A sum of squares for free fermions on a graph of six sites and six bonds

The c are fermion operators, and n = c†c. There are N particles. Enclose the lowest eigenvalue E₀ of
  (a) H = −n₁ − n₂ − (c†₁c₂ + c†₂c₃ + c†₃c₄ + c†₃c₅ + c†₄c₆ + c†₅c₆ + h.c.); N = 3
  (b) H = −n₃ + n₆ − (c†₁c₂ + c†₂c₃ + c†₃c₄ + c†₃c₅ + 3c†₄c₆ + 3c†₅c₆ + h.c.); N = 2

Bounds are rounded outwards (lower ones down, upper ones up). Unless stated otherwise, percentages come from the rounded numbers as printed.

(a) The aim is to write the energy as a constant plus squares A†A, whose means cannot be negative. H is unchanged by complex conjugation and the site permutation (4 5). Average the ground state over the group that these generate, and write ≃ between operators that then have equal means. Then H ≃ −n₁ − n₂ − 2c†₁c₂ − 2c†₂c₃ − 4c†₃c₄ − 4c†₄c₆. Take
  A₁ = c₂ − 4c₃ + 2c₄ + 6c₅ − 4c₆
    A₁†A₁ = n₂ + 16n₃ + 4n₄ + 36n₅ + 16n₆ − (4c†₂c₃ − 2c†₂c₄ − 6c†₂c₅ + 4c†₂c₆ + 8c†₃c₄ + 24c†₃c₅ − 16c†₃c₆ − 12c†₄c₅ + 8c†₄c₆ + 24c†₅c₆ + h.c.) ≃ n₂ + 16n₃ + 40n₄ + 16n₆ − 8c†₂c₃ + 16c†₂c₄ − 8c†₂c₆ − 64c†₃c₄ + 32c†₃c₆ + 24c†₄c₅ − 64c†₄c₆
  A₂ = 3c₁ − 4c₂ + 4c₃ − 2c₆
    A₂†A₂ = 9n₁ + 16n₂ + 16n₃ + 4n₆ − (12c†₁c₂ − 12c†₁c₃ + 6c†₁c₆ + 16c†₂c₃ − 8c†₂c₆ + 8c†₃c₆ + h.c.) ≃ 9n₁ + 16n₂ + 16n₃ + 4n₆ − 24c†₁c₂ + 24c†₁c₃ − 12c†₁c₆ − 32c†₂c₃ + 16c†₂c₆ − 16c†₃c₆
  A₃ = 6c†₁ + 8c†₂ + 3c†₃ + c†₄ + c†₅
    A₃†A₃ = 111 − 36n₁ − 64n₂ − 9n₃ − n₄ − n₅ − (48c†₁c₂ + 18c†₁c₃ + 6c†₁c₄ + 6c†₁c₅ + 24c†₂c₃ + 8c†₂c₄ + 8c†₂c₅ + 3c†₃c₄ + 3c†₃c₅ + c†₄c₅ + h.c.) ≃ 111 − 36n₁ − 64n₂ − 9n₃ − 2n₄ − 96c†₁c₂ − 36c†₁c₃ − 24c†₁c₄ − 48c†₂c₃ − 32c†₂c₄ − 12c†₃c₄ − 2c†₄c₅
  A₄ = c†₁ − 4c†₃ − 4c†₄ − 4c†₅ − 4c†₆
    A₄†A₄ = 65 − n₁ − 16n₃ − 16n₄ − 16n₅ − 16n₆ + (4c†₁c₃ + 4c†₁c₄ + 4c†₁c₅ + 4c†₁c₆ − 16c†₃c₄ − 16c†₃c₅ − 16c†₃c₆ − 16c†₄c₅ − 16c†₄c₆ − 16c†₅c₆ + h.c.) ≃ 65 − n₁ − 16n₃ − 32n₄ − 16n₆ + 8c†₁c₃ + 16c†₁c₄ + 8c†₁c₆ − 64c†₃c₄ − 32c†₃c₆ − 32c†₄c₅ − 64c†₄c₆
  (Σn − 3) ≃ −3 + n₁ + n₂ + n₃ + 2n₄ + n₆, whose mean is 0
Let W = 4A₁†A₁ + 2A₂†A₂ + 2A₃†A₃ + 3A₄†A₄ − 29(Σn − 3), and compare it with the energy term by term:
operator | coefficient in W | in 120H
c†₁c₂ | 2·(−24) + 2·(−96) = −240 | −240
c†₂c₃ | 4·(−8) + 2·(−32) + 2·(−48) = −192 | −240
c†₃c₄ | 4·(−64) + 2·(−12) + 3·(−64) = −472 | −480
c†₄c₆ | 4·(−64) + 3·(−64) = −448 | −480
n₁ | 2·9 + 2·(−36) + 3·(−1) − 29 = −86 | −120
n₂ | 4 + 2·16 + 2·(−64) − 29 = −121 | −120
c†₂c₄ | 4·16 + 2·(−32) = 0 | 0
c†₂c₆ | 4·(−8) + 2·16 = 0 | 0
n₃ | 4·16 + 2·16 + 2·(−9) + 3·(−16) − 29 = 1 | 0
c†₃c₆ | 4·32 + 2·(−16) + 3·(−32) = 0 | 0
n₄ | 4·40 + 2·(−2) + 3·(−32) − 29·2 = 2 | 0
c†₄c₅ | 4·24 + 2·(−2) + 3·(−32) = −4 | 0
n₆ | 4·16 + 2·4 + 3·(−16) − 29 = −5 | 0
c†₁c₃ | 2·24 + 2·(−36) + 3·8 = 0 | 0
c†₁c₆ | 2·(−12) + 3·8 = 0 | 0
c†₁c₄ | 2·(−24) + 3·16 = 0 | 0
1 | 2·111 + 3·65 − 29·(−3) = 504 | 0
So 120H ≃ W − 504 − 34n₁ + n₂ − n₃ − 2n₄ + 5n₆ − 48c†₂c₃ − 8c†₃c₄ + 4c†₄c₅ − 32c†₄c₆. As ⟨W⟩ ≥ 0 and products of n's have means in [0, 1] and the other terms in [−½, ½], E₀ ≥ (−504 − 34 − 1 − 2 − 24 − 4 − 2 − 16)/120 = −587/120 ≥ −4.8917.

For an upper bound, fill the orthogonal orbitals (1, −1, 1, 3, 3, 4), (−3, 3, 4, 1, 1, −1) and (1, 1, 0, 0, 0, 0). Then γᵢⱼ = ⟨c†ᵢcⱼ⟩ is the sum of vᵢvⱼ/|v|² over the orbitals v, so γ₁₁ = γ₂₂ = 57/74, γ₃₃ = γ₆₆ = 17/37, γ₄₄ = γ₅₅ = 10/37, γ₁₂ = 17/74, γ₂₃ = γ₄₆ = γ₅₆ = 11/37, γ₃₄ = γ₃₅ = 7/37. This gives −2·(17/74) − 6·(11/37) − 4·(7/37) = −3 from the hopping and −2·(57/74) = −57/37 from the site terms. So ⟨H⟩ = −168/37 ≤ −4.5405.

Hence −4.8917 ≤ E₀ ≤ −4.5405, a gap of 12% of the energy that the trial state gains by hopping (3). Numerically (uncertified) E₀ ≈ −4.6296, so the lower bound has 75% of the slack. Of the unrounded lower bound's slack in the ground state, in shares rounded to add up, the squares in turn hold 1%, 4%, 3%, 3%, and the leftover terms 89%.

(b) Average as before. Then H ≃ −n₃ + n₆ − 2c†₁c₂ − 2c†₂c₃ − 4c†₃c₄ − 12c†₄c₆. Take
  A₁ = c₂ − 5c₄ − c₅ + 5c₆
    A₁†A₁ = n₂ + 25n₄ + n₅ + 25n₆ − (5c†₂c₄ + c†₂c₅ − 5c†₂c₆ − 5c†₄c₅ + 25c†₄c₆ + 5c†₅c₆ + h.c.) ≃ n₂ + 26n₄ + 25n₆ − 12c†₂c₄ + 10c†₂c₆ + 10c†₄c₅ − 60c†₄c₆
  A₂ = 3c₁ − 2c₂
    A₂†A₂ = 9n₁ + 4n₂ − (6c†₁c₂ + h.c.) ≃ 9n₁ + 4n₂ − 12c†₁c₂
  A₃ = 8c₂ − 9c₃ + 9c₅ − 6c₆
    A₃†A₃ = 64n₂ + 81n₃ + 81n₅ + 36n₆ − (72c†₂c₃ − 72c†₂c₅ + 48c†₂c₆ + 81c†₃c₅ − 54c†₃c₆ + 54c†₅c₆ + h.c.) ≃ 64n₂ + 81n₃ + 81n₄ + 36n₆ − 144c†₂c₃ + 144c†₂c₄ − 96c†₂c₆ − 162c†₃c₄ + 108c†₃c₆ − 108c†₄c₆
  A₄ = c†₂ + 6c†₃ + 7c†₄ + 7c†₅ + 9c†₆
    A₄†A₄ = 216 − n₂ − 36n₃ − 49n₄ − 49n₅ − 81n₆ − (6c†₂c₃ + 7c†₂c₄ + 7c†₂c₅ + 9c†₂c₆ + 42c†₃c₄ + 42c†₃c₅ + 54c†₃c₆ + 49c†₄c₅ + 63c†₄c₆ + 63c†₅c₆ + h.c.) ≃ 216 − n₂ − 36n₃ − 98n₄ − 81n₆ − 12c†₂c₃ − 28c†₂c₄ − 18c†₂c₆ − 168c†₃c₄ − 108c†₃c₆ − 98c†₄c₅ − 252c†₄c₆
  (Σn − 2) ≃ −2 + n₁ + n₂ + n₃ + 2n₄ + n₆, whose mean is 0
Let W = 10A₁†A₁ + 13A₂†A₂ + A₃†A₃ + A₄†A₄ − 125(Σn − 2):
operator | in W | in 80H
c†₁c₂ | 13·(−12) = −156 | −160
c†₂c₃ | −144 − 12 = −156 | −160
c†₃c₄ | −162 − 168 = −330 | −320
c†₄c₆ | 10·(−60) − 108 − 252 = −960 | −960
n₃ | 81 − 36 − 125 = −80 | −80
n₆ | 10·25 + 36 − 81 − 125 = 80 | 80
n₂ | 10 + 13·4 + 64 − 1 − 125 = 0 | 0
c†₂c₄ | 10·(−12) + 144 − 28 = −4 | 0
c†₂c₆ | 10·10 − 96 − 18 = −14 | 0
n₄ | 10·26 + 81 − 98 − 125·2 = −7 | 0
c†₄c₅ | 10·10 − 98 = 2 | 0
n₁ | 13·9 − 125 = −8 | 0
c†₃c₆ | 108 − 108 = 0 | 0
1 | 216 − 125·(−2) = 466 | 0
So 80H ≃ W − 466 + 8n₁ + 7n₄ − 4c†₁c₂ − 4c†₂c₃ + 4c†₂c₄ + 14c†₂c₆ + 10c†₃c₄ − 2c†₄c₅. Thus E₀ ≥ (−466 − 2 − 2 − 2 − 7 − 5 − 1)/80 = −97/16 = −6.0625.

For an upper bound, take the state (unnormalized; a ket lists its sites' occupations, and its own creation operators stand in the order of those sites):
  2|101000⟩ + 3|100100⟩ + 3|100010⟩ + 3|100001⟩ + 2|011000⟩ + 5|010100⟩ + 5|010010⟩ + 6|010001⟩ + 5|001100⟩ + 5|001010⟩ + 6|001001⟩ on sites 1, 2, 3, 4, 5 and 6, with ⟨c†₁c₂⟩ = 52/207, ⟨c†₂c₃⟩ = 86/207, ⟨c†₃c₄⟩ = ⟨c†₃c₅⟩ = 16/207, ⟨c†₄c₆⟩ = ⟨c†₅c₆⟩ = 1/3, ⟨n₃⟩ = 94/207, ⟨n₆⟩ = 9/23
This gives −2·(52/207) − 2·(86/207) − 4·(16/207) − 12·(1/3) = −1168/207 from the hopping and −94/207 + 9/23 = −13/207 from the site terms. So ⟨H⟩ = −1181/207 ≤ −5.7053.

Hence −6.0625 ≤ E₀ ≤ −5.7053, a gap of 6.3% of the energy that the trial state gains by hopping (5.643). Numerically E₀ ≈ −5.7874, so the lower bound has 77% of the slack. The squares hold under 1%, 1%, 9%, 7%, and the leftover terms 83%.